Order of two Bloch levels at H in a body-centred cubic lattice with space group Im3̄m

A particle in the infinite continuum has H = −∇² + V, with

V = −0.2 C₁
C₁ = cos(x + y) + cos(x − y) + cyclic

Lengths are in units of a/2π and energies of (2πħ/a)²/2m, for a cube of side a. Reciprocal vectors G = (h, j, l) have integer entries with h + j + l even, and |G|² = h² + j² + l².

At Bloch vector k = (1, 0, 0), sector A is even under (x, y, z) → (−y, −x, z), (−x, y, z) and (x, z, y). Sector B is even under (−x, y, z) and (x, −y, z), and odd under (−z, y, −x). Bound their lowest levels, E_A and E_B, and Δ = E_B − E_A. “+ cyclic” adds the two images, under x → y → z → x, of all the terms before it in its sum.

Bounds are rounded outwards (lower ones down, upper ones up). Percentages, and bounds on Δ for this V, come from the printed numbers.

Term by term, V ≥ v = −(0.2×6) = −1.2.

Sector A has symmetrized waves of kinetic energy 1, 3, 5, …, of which four are needed.

function | kinetic energy t | mean square
f₁ = cos x + cos y + cos z | 1 | 3/2
f₂ = cos x cos y cos z | 3 | 1/8
f₃ = cos 2x cos y + cos 2x cos z + cyclic | 5 | 3/2
f₄ = cos 2x cos 2y cos z + cyclic | 9 | 3/8

C₁f₁ = 2 f₁ + 6 f₂ + f₃
Vf₁ = −0.4 f₁ − 1.2 f₂ − 0.2 f₃
C₁f₂ = (1/2) f₁ + (1/2) f₃ + (1/2) f₄
Vf₂ = −0.1 f₁ − 0.1 f₃ − 0.1 f₄

So f₁ has energy θ = 1 − 0.4 = 0.6, and squared couplings (after normalization) w₂ = 1.2²/12 = 0.12 and w₃ = 0.2² = 0.04. Orthogonal to f₁ and f₂, H ≥ t + v ≥ 5 − 1.2 = 3.8. So E = 0.531 is a lower bound if the Schur complement of H − E on f₁ and f₂ is nonnegative. Each other function lowers that by at most the product of its couplings over t + v − E, which leaves 3/2 × [[a, b], [b, c]], with
a = 0.069 − 0.04/3.269 ≥ 0.0567
c = 0.20575 − 0.01/3.269 − 0.0025/7.269 ≥ 0.2023
|b| = |−0.1 − 0.02/3.269| ≤ 0.1062
As a > 0 and ac ≥ b², E_A ≥ 0.531. From above, f₁ + u f₂ has energy (0.6 − 0.2 u + 0.25 u²)/(1 + (1/12) u²), and u = 0.49 gives E_A ≤ 0.552.

Sector B starts at t = 1, 5, 5, …, of which eight are needed.

function | t | mean square
g₁ = cos x − cos z | 1 | 1
g₂ = cos 2x cos y − cos y cos 2z | 5 | 1/2
g₃ = cos 2x cos z − cos x cos 2z | 5 | 1/2
g₄ = cos x cos 2y − cos 2y cos z | 5 | 1/2
g₅ = cos 3x − cos 3z | 9 | 1
g₆ = cos 2x cos 2y cos z − cos x cos 2y cos 2z | 9 | 1/4
g₇ = cos 3x cos y cos z − cos x cos y cos 3z | 11 | 1/4
g₈ = cos 3x cos 2y − cos 2y cos 3z | 13 | 1/2

C₁g₁ = −g₁ + g₂ + g₃
Vg₁ = 0.2 g₁ − 0.2 g₂ − 0.2 g₃
C₁g₂ = (1/2) g₁ + g₃ + (1/2) g₄ + (1/2) g₅ + g₆ + g₇ + (1/2) g₈
Vg₂ = −0.1 g₁ − 0.2 g₃ − 0.1 g₄ − 0.1 g₅ − 0.2 g₆ − 0.2 g₇ − 0.1 g₈

Here θ = 1 + 0.2 = 1.2, and w₂ = 0.2²/2 = 0.02 and w₃ = 0.2²/2 = 0.02. Keeping g₁ and g₂, with E = 1.1862 below 5 − 1.2:
a = 0.0138 − 0.02/2.6138 ≥ 0.00614
c = 1.9069 − 0.025/2.6138 − 0.02/6.6138 − 0.01/8.6138 − 0.005/10.6138 ≥ 1.89267
|b| = |−0.1 − 0.02/2.6138| ≤ 0.10766
As a > 0 and ac ≥ b², E_B ≥ 1.1862. From above, g₁ + u g₂ has energy (1.2 − 0.2 u + 2.5 u²)/(1 + 0.5 u²), and u = 0.053 gives E_B ≤ 1.1948.

So far 0.6342 ≤ Δ ≤ 0.6638, which already puts A lower. Now let P project on a sector's n functions of least kinetic energy, listed above or not. Ritz's upper bound ignores the rest. Schur's lower bound keeps the couplings to them, but lowers V to −1.2 among them. Aronszajn's lowers W = V + 1.2 ≥ 0 to WP(PWP)⁻¹PW, and also bounds the second level, which Temple's inequality needs.

sector | n | Ritz (upper) | Schur | Aronszajn | Temple | (upper − best lower)/splitting | time
A | 1 | 0.600 | 0.495 | 0.507 | 0.487 | 14% | 5 ms
A | 3 | 0.53627 | 0.53602 | 0.53603 | 0.53555 | 0.037% | 5 ms
A | 7 | 0.53605424 | 0.53605412 | 0.53605412 | 0.53605347 | 1.8×10⁻⁵% | 5 ms
B | 1 | 1.200 | 1.184 | 1.184 | 1.184 | 2.5% | 4 ms
B | 4 | 1.189069 | 1.189028 | 1.189029 | 1.188985 | 0.0061% | 4 ms
B | 10 | 1.18903299 | 1.18903295 | 1.18903295 | 1.18903286 | 6.1×10⁻⁶% | 4 ms

Hence 0.65297871 ≤ Δ ≤ 0.65297887, and A is lower. Among all the levels at this k (uncertified), E_A is band 1 and E_B is shared by bands 5 and 6.

First-order perturbation theory gives Δ = 0.6. Second order gives 0.6 − 0.12/2 − 0.04/4 ≈ 0.53000 for A, which is provably too low, by about 0.93% of |Δ|. For B it gives 1.2 − 0.04/4 ≈ 1.19000, which is provably too high, by about 0.15% of |Δ|.

With λV in place of V, the two unrounded second-order sums predict Δ ≈ 0.6 λ + 0.06 λ².

λ | predicted | certified Δ
−1 | −0.540 | [−0.534, −0.533]
0.25 | 0.154 | [0.153, 0.154]
0.5 | 0.315 | [0.314, 0.315]
1 | 0.660 | [0.652, 0.653]
2 | 1.44 | [1.38, 1.39]
4 | 3.36 | [2.94, 2.95]